Pairing of 8 active neutrons in the orbits above ¹³²Sn: quasi-spin bounds

Above a frozen core, the model keeps four levels (f7/2, p3/2, p1/2, h9/2) at ε = 0, 0.9, 1.4, 1.6 MeV, with room for Ω = 4, 2, 1, 5 time-reversed pairs. All 8 neutrons are paired (seniority 0). With p_j pairs in level j, and S₊ = Σ S_j₊ creating a pair in any state,
H = 1.8 p₂ + 2.8 p₃ + 3.2 p₄ − G S₊S₋, G = 0.15 MeV.
Bound the lowest energy E in this sector.

Bounds are rounded outwards (lower ones down, upper ones up), and the terms that go into them to the safe side. Gaps come from the printed numbers, unless stated otherwise.

The levels are quasi-spins 2, 1, 1/2, 5/2, with S_j₊S_j₋ = p_j(Ω_j − p_j + 1). The Fermi sea p = (4, 0, 0, 0) gives E ≤ 0 − 0.15·(4·1) = −0.6. The total quasi-spin is ≤ 6, so its Casimir gives S₊S₋ ≤ 4·9 = 36 and E ≥ 0 − 0.15·36 = −5.4. The state φ that attains 36 fills each level to 1/3, and has energy (1/3)·22.4 − 5.4 ≤ 2.067.

Schur complement. The state φ draws 4 of 12 places without replacement, so its energy variance is (4·8/11)·[65.52/12 − (22.4/12)²] ≤ 5.7471. Orthogonal to φ the quasi-spin is ≤ 5, so S₊S₋ ≤ 3·8 and H ≥ 0 − 0.15·24 = −3.6. With φ's energy rounded down, the lower root of (2.0666 − E)(−3.6 − E) = 5.7471 gives E ≥ −4.479.

Barta. No off-diagonal element of H is positive, so E is at least the least local energy Hψ/ψ of any ψ > 0. With the amplitude Π x_j^p_j on each placement of the 4 pairs, Hψ/ψ = Σ 2ε_j p_j − G[4 + (Σ p_j/x_j)(Σ (Ω_j − p_j) x_j)]. For x = 1, 0.33, 0.24, 0.22, the five lowest of the 21 fillings p and the highest are
(0, 0, 1, 3): 12.4 − 0.15·(4 + 17.8031·5.1) ≥ −1.820
(0, 2, 1, 1): 9.6 − 0.15·(4 + 14.7728·4.88) ≥ −1.814
(4, 0, 0, 0): 0 − 0.15·(4 + 4·2) ≥ −1.800
(0, 1, 1, 2): 11 − 0.15·(4 + 16.2879·4.99) ≥ −1.792
(0, 0, 0, 4): 12.8 − 0.15·(4 + 18.1819·5.12) ≥ −1.764
(2, 0, 0, 2): 6.4 − 0.15·(4 + 11.091·3.56) ≥ −0.123
So E ≥ −1.820.

Two-level pieces. Write H as a sum of three pieces, each with one step of the spectrum and a share of G, so that E is at least the sum of their minima. With q pairs above level k, a piece is tridiagonal in q, for two quasi-spins that Perron–Frobenius makes maximal.
k | piece | quasi-spins | q | lowest ≥
1 | 1.8 q − 0.1095 S₊S₋ | 2, 4 | 0 to 4 | −0.9618
2 | 1 q − 0.0345 S₊S₋ | 3, 3 | 0 to 4 | −0.5189
3 | 0.4 q − 0.006 S₊S₋ | 7/2, 5/2 | 0 to 4 | −0.1037
Piece 1 has diagonal (−0.438, 0.267, 1.41, 2.991, 5.01) and off-diagonal −0.1095·(√32, √84, √108, √80). Shifted by 0.9618, its pivots are 0.524, 0.496, 0.342, 0.171, 0.35 > 0.
Piece 2 has diagonal (−0.414, 0.379, 1.31, 2.379, 3.586) and off-diagonal −0.0345·(√72, √120, √120, √72). Shifted by 0.5189, its pivots are 0.105, 0.0810, 0.0645, 0.683, 4.0 > 0.
Piece 3 has diagonal (−0.096, 0.28, 0.68, 1.104, 1.552) and off-diagonal −0.006·(√80, √120, √108, √56). Shifted by 0.1037, its pivots are 0.00770, 0.00967, 0.337, 1.20, 1.7 > 0.
Summing all three, E ≥ −1.585.

Cauchy–Schwarz. With weights w = 0.48, 0.2, 0.06, 0.26 of sum 1, S₊S₋ ≤ Σ S_j₊S_j₋/w_j, so H ≥ Σ f_j(p_j) with convex f_j:
f₁ = −(0.15/0.48) p(5 − p), increments −1.250, −0.625, 0, 0.625
f₂ = 1.8 p − (0.15/0.2) p(3 − p), increments 0.300, 1.800
f₃ = 2.8 p − (0.15/0.06) p(2 − p), increments 0.300
f₄ = 3.2 p − (0.15/0.26) p(6 − p), increments 0.315, 1.469, 2.623, 3.777, 4.931
The 4 smallest increments end at 0.300 (next: 0.300) and give p = (3, 1, 0, 0), so E ≥ −1.875 + 0.3 + 0 + 0 ≥ −1.575.

The projected BCS state (S₁₊ + 0.21 S₂₊ + 0.13 S₃₊ + 0.12 S₄₊)⁴|0⟩/4! has a squared norm of about 1.79, the t⁴ coefficient of (1 + t)⁴ (1 + 0.0441 t)² (1 + 0.0169 t) (1 + 0.0144 t)⁵. It has ⟨p⟩ ≈ 3.51, 0.238, 0.0473, 0.202 and, from unrounded values, Σ 2ε_j⟨p_j⟩ ≤ 1.20716 and ⟨S₊S₋⟩ ≥ 16.06108, so E ≤ 1.20716 − 0.15·16.06108 ≤ −1.2020. Barta's least and greatest local energies Hψ/ψ for a converged ψ > 0 (21 components, 20 ms) give −1.2238 ≤ E ≤ −1.2237, with ⟨p⟩ ≈ 3.51, 0.242, 0.0517, 0.198. That upper bound is a gain of 0.6237 MeV on the sea, of which this projected state misses 3.5%.

The column G = 0.15 gives the gap from each lower bound above to −1.2237, as a share of that gain. The other two use their own gains, and retuned, unrounded bounds.
method | G = 0.0375 | G = 0.15 | G = 0.6 | time
Casimir | 5910% | 670% | 53% | <1 ms
Schur | 7367% | 522% | 14% | <1 ms
Barta | 257% | 96% | 2.5% | 20 ms
two-level pieces | 59% | 58% | 1.3% | 40 ms
Cauchy–Schwarz | 0.26% | 56% | 38% | 50 ms